Ground-state bootstrap of a Fermi–Pasta–Ulam–Tsingou chain with fixed ends

On the whole of ℝ⁴, with ħ = 1, H = ½(p_x² + p_y² + p_z² + p_w²) + V and
  V = [x² + (y − x)² + (z − y)² + (w − z)² + w²] + 0.5[x³ + (y − x)³ + (z − y)³ + (w − z)³ − w³] + 0.5[x⁴ + (y − x)⁴ + (z − y)⁴ + (w − z)⁴ + w⁴].
Bound the ground energy E₀ on both sides.

Bounds, including derived ones, are rounded outwards (lower ones down, upper ones up). Widths, growth factors and percentages come from the printed numbers, and keep two significant digits.

Expanded, V = x⁴ − 2x³y + 3x²y² − 2xy³ + y⁴ − 2y³z + 3y²z² − 2yz³ + z⁴ − 2z³w + 3z²w² − 2zw³ + w⁴ + 1.5x²y − 1.5xy² + 1.5y²z − 1.5yz² + 1.5z²w − 1.5zw² + 2x² − 2xy + 2y² − 2yz + 2z² − 2zw + 2w². The ground state is invariant under (x, y, z, w) → (−w, −z, −y, −x). The partial derivatives of V are
  V_x = 4x³ − 6x²y + 6xy² − 2y³ + 3xy − 1.5y² + 4x − 2y
  V_y = −2x³ + 6x²y − 6xy² + 4y³ − 6y²z + 6yz² − 2z³ + 1.5x² − 3xy + 3yz − 1.5z² − 2x + 4y − 2z
  V_z = −2y³ + 6y²z − 6yz² + 4z³ − 6z²w + 6zw² − 2w³ + 1.5y² − 3yz + 3zw − 1.5w² − 2y + 4z − 2w
  V_w = −2z³ + 6z²w − 6zw² + 4w³ + 1.5z² − 3zw − 2z + 4w
Stationarity, ⟨[H, O]⟩ = 0, gives
  O = xp_x: ⟨p_x²⟩ = 4⟨x⁴⟩ − 6⟨x³y⟩ + 6⟨x²y²⟩ − 2⟨xy³⟩ + 3⟨x²y⟩ − 1.5⟨xy²⟩ + 4⟨x²⟩ − 2⟨xy⟩
  O = yp_y: ⟨p_y²⟩ = −2⟨x³y⟩ + 6⟨x²y²⟩ − 6⟨xy³⟩ + 4⟨y⁴⟩ − 6⟨y³z⟩ + 6⟨y²z²⟩ − 2⟨yz³⟩ + 1.5⟨x²y⟩ − 3⟨xy²⟩ + 3⟨y²z⟩ − 1.5⟨yz²⟩ − 2⟨xy⟩ + 4⟨y²⟩ − 2⟨yz⟩
  O = p_x: 4⟨x³⟩ − 6⟨x²y⟩ + 6⟨xy²⟩ − 2⟨y³⟩ + 3⟨xy⟩ − 1.5⟨y²⟩ + 4⟨x⟩ − 2⟨y⟩ = 0
  O = p_y: −2⟨x³⟩ + 6⟨x²y⟩ − 6⟨xy²⟩ + 4⟨y³⟩ − 6⟨y²z⟩ + 6⟨yz²⟩ − 2⟨z³⟩ + 1.5⟨x²⟩ − 3⟨xy⟩ + 3⟨yz⟩ − 1.5⟨z²⟩ − 2⟨x⟩ + 4⟨y⟩ − 2⟨z⟩ = 0
  O = xp_y − yp_x: −2⟨x⁴⟩ + 2⟨x³y⟩ − 2⟨xy³⟩ − 6⟨xy²z⟩ + 6⟨xyz²⟩ − 2⟨xz³⟩ + 2⟨y⁴⟩ + 1.5⟨x³⟩ − 3⟨x²y⟩ − 3⟨xy²⟩ + 3⟨xyz⟩ − 1.5⟨xz²⟩ + 1.5⟨y³⟩ − 2⟨x²⟩ − 2⟨xz⟩ + 2⟨y²⟩ = 0
  O = xp_z − zp_x: −4⟨x³z⟩ + 6⟨x²yz⟩ − 2⟨xy³⟩ − 6⟨xyz²⟩ + 4⟨xz³⟩ − 6⟨xz²w⟩ + 6⟨xzw²⟩ − 2⟨xw³⟩ + 2⟨y³z⟩ + 1.5⟨xy²⟩ − 6⟨xyz⟩ + 3⟨xzw⟩ − 1.5⟨xw²⟩ + 1.5⟨y²z⟩ − 2⟨xy⟩ − 2⟨xw⟩ + 2⟨yz⟩ = 0
So E₀ = ⟨ε⟩, with ε = 3x⁴ − 6x³y + 9x²y² − 6xy³ + 3y⁴ − 6y³z + 9y²z² − 6yz³ + 3z⁴ − 6z³w + 9z²w² − 6zw³ + 3w⁴ + 3.75x²y − 3.75xy² + 3.75y²z − 3.75yz² + 3.75z²w − 3.75zw² + 4x² − 4xy + 4y² − 4yz + 4z² − 4zw + 4w².

Every state has ⟨O†O⟩ ≥ 0, and the ground state also has ⟨O†[H, O]⟩ ≥ 0, as O cannot lower its energy. For O = ∂_x + W, with a polynomial W, these are ⟨P⟩ ≥ 0 and ⟨N⟩ ≥ 0, where
  P = xV_x + W² − W_x, N = ½V_xx − 2WV_x + 0.5|∇W|², and likewise in the other variables.

From below:
  O = ∂_x + 2.2x − 0.6y − 0.1z + 0.1x² + 0.4xy + 0.1xz − 0.2y²: P₁ = 4.01x⁴ − 5.92x³y + 0.02x³z + 6.12x²y² + 0.08x²yz + 0.01x²z² − 2.16xy³ − 0.04xy²z + 0.04y⁴ + 0.44x³ + 4.64x²y + 0.42x²z − 2.86xy² − 0.2xyz − 0.02xz² + 0.24y³ + 0.04y²z + 8.84x² − 4.64xy − 0.44xz + 0.36y² + 0.12yz + 0.01z² − 0.2x − 0.4y − 0.1z − 2.2
  O = ∂_y − 0.7x + 2.1y − 0.7z − 0.1w + 0.2x² − 0.3xy + 0.4yz − 0.2z²: P₂ = 0.04x⁴ − 2.12x³y + 6.09x²y² + 0.16x²yz − 0.08x²z² − 6xy³ − 0.24xy²z + 0.12xyz² + 4y⁴ − 6y³z + 6.16y²z² − 2.16yz³ + 0.04z⁴ − 0.28x³ + 2.76x²y − 0.28x²z − 0.04x²w − 4.26xy² − 0.14xyz + 0.06xyw + 0.28xz² + 4.68y²z − 2.9yz² − 0.08yzw + 0.28z³ + 0.04z²w + 0.49x² − 4.94xy + 0.98xz + 0.14xw + 8.41y² − 4.94yz − 0.42yw + 0.49z² + 0.14zw + 0.01w² + 0.3x − 0.4z − 2.1
  O = ∂_z − 0.1x − 0.7y + 2.1z − 0.7w + 0.2y² − 0.4yz + 0.3zw − 0.2w²: P₃ = 0.04y⁴ − 2.16y³z + 6.16y²z² + 0.12y²zw − 0.08y²w² − 6yz³ − 0.24yz²w + 0.16yzw² + 4z⁴ − 6z³w + 6.09z²w² − 2.12zw³ + 0.04w⁴ − 0.04xy² + 0.08xyz − 0.06xzw + 0.04xw² − 0.28y³ + 2.9y²z − 0.28y²w − 4.68yz² + 0.14yzw + 0.28yw² + 4.26z²w − 2.76zw² + 0.28w³ + 0.01x² + 0.14xy − 0.42xz + 0.14xw + 0.49y² − 4.94yz + 0.98yw + 8.41z² − 4.94zw + 0.49w² + 0.4y − 0.3w − 2.1
  O = ∂_w − 0.1y − 0.6z + 2.2w − 0.1yw + 0.2z² − 0.4zw − 0.1w²: P₄ = 0.01y²w² − 0.04yz²w + 0.08yzw² + 0.02yw³ + 0.04z⁴ − 2.16z³w + 6.12z²w² − 5.92zw³ + 4.01w⁴ + 0.02y²w − 0.04yz² + 0.2yzw − 0.42yw² − 0.24z³ + 2.86z²w − 4.64zw² − 0.44w³ + 0.01y² + 0.12yz − 0.44yw + 0.36z² − 4.64zw + 8.84w² + 0.1y + 0.4z + 0.2w − 2.2
  ε − 0.5P₁ − 0.5P₂ − 0.5P₃ − 0.5P₄ = 0.975x⁴ − 1.98x³y − 0.01x³z + 2.895x²y² − 0.12x²yz + 0.035x²z² − 1.92xy³ + 0.14xy²z − 0.06xyz² + 0.96y⁴ − 1.92y³z + 2.84y²z² − 0.06y²zw + 0.035y²w² − 1.92yz³ + 0.14yz²w − 0.12yzw² − 0.01yw³ + 0.96z⁴ − 1.92z³w + 2.895z²w² − 1.98zw³ + 0.975w⁴ − 0.08x³ + 0.05x²y − 0.07x²z + 0.02x²w − 0.17xy² + 0.13xyz − 0.03xyw − 0.13xz² + 0.03xzw − 0.02xw² + 0.02y³ − 0.06y²z + 0.13y²w + 0.06yz² − 0.13yzw + 0.07yw² − 0.02z³ + 0.17z²w − 0.05zw² + 0.08w³ − 0.67x² + 0.72xy − 0.06xz − 0.14xw − 0.635y² + 0.82yz − 0.06yw − 0.635z² + 0.72zw − 0.67w² − 0.05x − 0.05y + 0.05z + 0.05w + 4.3
This is 3.94 plus a sum of squares, whose exact Gram matrix has size 14.
Hence E₀ ≥ 3.94.

From above:
  O = ∂_x + 3.1x − 0.1y: N₅ = −24.8x⁴ + 38x³y − 38.4x²y² + 13.6xy³ − 0.4y⁴ − 18.6x²y + 9.9xy² − 0.3y³ − 18.8x² + 7.2xy + 2.6y² + 1.5y + 6.81
  O = ∂_y − 0.1x + 3.1y: N₆ = −0.4x⁴ + 13.6x³y − 38.4x²y² + 38xy³ − 1.2xy²z + 1.2xyz² − 0.4xz³ − 24.8y⁴ + 37.2y³z − 37.2y²z² + 12.4yz³ + 0.3x³ − 9.9x²y + 18.6xy² + 0.6xyz − 0.3xz² − 18.6y²z + 9.3yz² + 2.6x² + 7.2xy − 0.4xz − 18.8y² + 6.4yz + 3z² − 1.5x + 1.5z + 6.81
  O = ∂_z + 3.1z − 0.1w: N₇ = 12.4y³z − 0.4y³w − 37.2y²z² + 1.2y²zw + 37.2yz³ − 1.2yz²w − 24.8z⁴ + 38z³w − 38.4z²w² + 13.6zw³ − 0.4w⁴ − 9.3y²z + 0.3y²w + 18.6yz² − 0.6yzw − 18.6z²w + 9.9zw² − 0.3w³ + 3y² + 6.4yz − 0.4yw − 18.8z² + 7.2zw + 2.6w² − 1.5y + 1.5w + 6.81
  O = ∂_w − 0.1z + 3.1w: N₈ = −0.4z⁴ + 13.6z³w − 38.4z²w² + 38zw³ − 24.8w⁴ + 0.3z³ − 9.9z²w + 18.6zw² + 2.6z² + 7.2zw − 18.8w² − 1.5z + 6.81
  −ε − 0.18N₅ − 0.19N₆ − 0.19N₇ − 0.18N₈ − 0.05V_x − 0.01V_y + 0.01V_z + 0.05V_w = 1.54x⁴ − 3.424x³y + 5.208x²y² − 3.668xy³ + 0.228xy²z − 0.228xyz² + 0.076xz³ + 1.784y⁴ − 3.424y³z + 0.076y³w + 5.136y²z² − 0.228y²zw − 3.424yz³ + 0.228yz²w + 1.784z⁴ − 3.668z³w + 5.208z²w² − 3.424zw³ + 1.54w⁴ − 0.237x³ + 1.719x²y − 1.806xy² − 0.114xyz + 0.057xz² + 0.094y³ + 1.671y²z − 0.057y²w − 1.671yz² + 0.114yzw − 0.094z³ + 1.806z²w − 1.719zw² + 0.237w³ − 1.125x² + 1.216xy + 0.076xz − 1.376y² + 1.508yz + 0.076yw − 1.376z² + 1.216zw − 1.125w² + 0.105x + 0.055y − 0.055z − 0.105w − 5.0394
This is −5.9 plus a sum of squares, whose exact Gram matrix has size 14.
Hence E₀ ≤ 5.9.

Give weight 1 to x, y, z and w and weight 2 to each momentum. Both conditions, for all O up to a total weight, and stationarity, for products of two such O, form a semidefinite program in the moments. Its least and greatest ⟨H⟩ bound E₀, and its duals are checked exactly. The width between the bounds is relative to the zero-point energy, E₀ − min V ≈ 4.49.

constraints | free moments | lower | upper | width | seconds
⟨V⟩ with position moments only | 37 | −0.0001 | none | — | 0.03
weight 2, without ⟨O†[H, O]⟩ ≥ 0 | 33 | 4.06 | none | — | 0.08
weight 2 (19 operators) | 53 | 4.06 | 5.25 | 0.27 | 0.2
weight 3 (55 operators) | 205 | 4.4914 | 4.518 | 0.0059 | 5

Trial states give E₀ ≤ 4.88 (Hartree product) and E₀ ≤ 4.4943 (15 oscillator states a variable). The bootstrap's upper bound passes the first at weight 3.

With constraints left out at weight 3, each bound's distance from the opposite end of the best interval, [4.4914, 4.4943], grows by the factor in brackets:

restriction | lower | upper
momenta appear in no product | 4.482 (×4.2) | 5.10 (×23)
no O above weight 2 mixes three variables | 4.4911 (×1.1) | 4.518 (×1.0)
⟨O†[H, O]⟩ ≥ 0 only to weight 2, stationarity kept | 4.06 (×150) | 5.25 (×29)
⟨O†O⟩ only to weight 2 | 4.06 (×150) | 5.22 (×27)
no O of weight 3 acts on x or w | 4.25 (×84) | 4.95 (×17)

The same constraints bound other means. The further columns are uncertified.

mean of | certified at weight 3 | a loose optimum at weight 2, without ⟨O†[H, O]⟩ ≥ 0 | Hartree product state
x | [0.0197, 0.0236] | 0.027 | 0.044
y | [0.0058, 0.0089] | 0.0095 | 0.014
x² | [0.2237, 0.2268] | 0.26 | 0.19
y² | [0.2571, 0.2622] | 0.30 | 0.18
xy | [0.0820, 0.0851] | 0.094 | 0.00060
yw | [0.0421, 0.0449] | 0.049 | −0.00060
x⁴ | [0.1455, 0.1521] | 0.068 | 0.10
p_x² | [1.2743, 1.2843] | 1.11 | 1.35

The variance of x is at least 0.223, so the dipole sum rule makes its polarizability at least 4 × 0.223² ≥ 0.198. A Gaussian with variances 0.18, 0.18, 0.18 and 0.18, centred at (0.04, 0.01, −0.01, −0.04), gives E₀ ≤ 4.887, above the best upper bound by 8.7% of the zero-point energy. The harmonic approximation min V + ½Σω, with min V ≈ 0 and ω ≈ 0.87, 1.66, 2.29, 2.69, gives 3.755, which is provably too low.